Periodic minorants for the fluxonium potential 0.5φ² + 4 cos φ + 0.4 cos 2φ

A Josephson junction shunted by an inductor, at half a flux quantum, has H = 4n² + V in units of its charging energy, with V = 0.5φ² + 4 cos φ + 0.4 cos 2φ. Here n = −i d/dφ, and φ runs over the whole line. Bound the two lowest levels, E₀ and E₁.

Bounds, including those on π² and E₁ − E₀, are rounded outwards (lower ones down, upper ones up). Gaps come from the printed numbers.

Replacing the cosines by −4.4 leaves an oscillator of frequency √8, so E₀ ≥ −2.99 and E₁ ≥ −0.16. To do better, take a whole number M, put z = cos(φ/M), and keep the first J of the positive terms in φ² = M²[2(1 − z) + (1/3)(1 − z)² + (4/45)(1 − z)³ + …], for |φ| ≤ πM. Neumann cuts at ±πM only lower the levels, so in each parity the lesser of the inner level and the least V outside is a lower bound. With M = 2, V > 15.2 outside, as π² > 9.8, and J = 1 gives V ≥ 3.2z⁴ + 4.8z² − 4z + 0.4 inside. The inner problem's lowest even and odd states ψ have the sign of a factor G, so μₜ = ∫zᵗGψ dφ are moments of a positive measure (Handy and Bessis). Write (H − E)Gh(z) = GR, with primes for d/dz. Then ∫GRψ dφ = 0 is their recursion.
For E₀, with G = 1 and μ₀ = 1:
  R = (z² − 1)h″ + zh′ + (3.2z⁴ + 4.8z² − 4z + 0.4 − E)h
  3.2μₜ₊₄ + 4.8μₜ₊₂ − 4μₜ₊₁ + [0.2(5t² + 2) − E]μₜ − t(t − 1)μₜ₋₂ = 0
  μ₄ = (−2 + 5E + 20μ₁ − 24μ₂)/16
  μ₅ = (−7μ₁ + 5Eμ₁ + 20μ₂ − 24μ₃)/16
  μ₆ = (26 − 15E − 60μ₁ + 28μ₂ + 10Eμ₂ + 40μ₃)/32
At E = 1.7,
  h = z⁶ + 1.5z⁵ − 0.8z⁴ − 9.6z³ − 8.7z² + 12.1z + 13.327
  h′ = 6z⁵ + 7.5z⁴ − 3.2z³ − 28.8z² − 17.4z + 12.1
  h″ = 30z⁴ + 30z³ − 9.6z² − 57.6z − 17.4
  R = 3.2z¹⁰ + 4.8z⁹ + 2.24z⁸ − 27.52z⁷ − 2.98z⁶ + 31.39z⁵ − 2.4736z⁴ − 11.04z³ + 1.6796z² + 0.662z + 0.0749
R is positive for −1 < z < 1, with minimum 0.0072 at z ≈ 0.583. As h > 0 too, the local energy E + R/h exceeds E, and E₀ > 1.7 (Barta).
For E₁, with G = sin(φ/4) and μ₀ = 1:
  R = (z² − 1)h″ + (2z + 1)h′ + (3.2z⁴ + 4.8z² − 4z + 0.65 − E)h
  3.2μₜ₊₄ + 4.8μₜ₊₂ − 4μₜ₊₁ + [0.05(20t² + 20t + 13) − E]μₜ + tμₜ₋₁ − t(t − 1)μₜ₋₂ = 0
  μ₄ = (−13 + 20E + 80μ₁ − 96μ₂)/64
  μ₅ = (−20 − 53μ₁ + 20Eμ₁ + 80μ₂ − 96μ₃)/64
  μ₆ = (119 − 60E − 320μ₁ + 22μ₂ + 40Eμ₂ + 160μ₃)/128
At E = 2.05,
  h = −z⁴ − 4z³ − 0.8z² + 8.9z + 7.05
  h′ = −4z³ − 12z² − 1.6z + 8.9
  h″ = −12z² − 24z − 1.6
  R = −3.2z⁸ − 12.8z⁷ − 7.36z⁶ + 13.28z⁵ + 16.12z⁴ − 0.48z³ − 5.44z² − 0.46z + 0.63
R is positive for −1 < z < 1, with minimum 0.040 at z ≈ 0.403. Also h > 0, so E₁ > 2.05.

The table has the best bounds found for other M and J too, each with an exactly checked h. Diagonalization guides the choice of M, E and the highest moment, and the times leave out the lower orders run first. The gap is from E₀'s lower bound to its best upper bound, which is given below, relative to E₁ − E₀ ≈ 0.598.

M | J | highest moment in either parity | E₀ ≥ | E₁ ≥ | gap | seconds
2 | 1 | 12 | 1.71 | 2.12 | 0.71 | 0.2
2 | 2 | 16 | 2.02 | 2.55 | 0.19 | 0.2
3 | 1 | 20 | 1.95 | 2.47 | 0.31 | 0.4
3 | 3 | 20 | 2.1317 | 2.7262 | 0.0081 | 0.4
4 | 4 | 32 | 2.13639 | 2.73392 | 2.6×10⁻⁴ | 1
5 | 8 | 40 | 2.136544046 | 2.73416687 | 7.4×10⁻⁸ | 3

For M = 3 and J = 3 the potential is 12.8z⁶ − 19.2z⁴ + 15.6z³ + 9.9z² − 25.2z + 10.5. Moments up to z⁸, z¹², z¹⁶ and z²⁰ give E₀ ≥ 0.1, 1.98, 2.1283 and 2.1317.

From above, a Gaussian of variance v, and φ times it, have the energies
  1/v + 0.5v + 4 exp(−0.5v) + 0.4 exp(−2v)
  3/v + 1.5v + 4(1 − v) exp(−0.5v) + 0.4(1 − 4v) exp(−2v)

oscillator states of each parity | v | E₀ ≤ | E₁ ≤
1 | 3 | 2.73 | 3.71
4 | 1 | 2.136568 | 2.734182
12 | 1 | 2.136544090 | 2.73416704
45 | 0.6 | 2.136544090 | 2.73416704

So the best bounds put the transition energy E₁ − E₀ in [0.597622780, 0.597622994].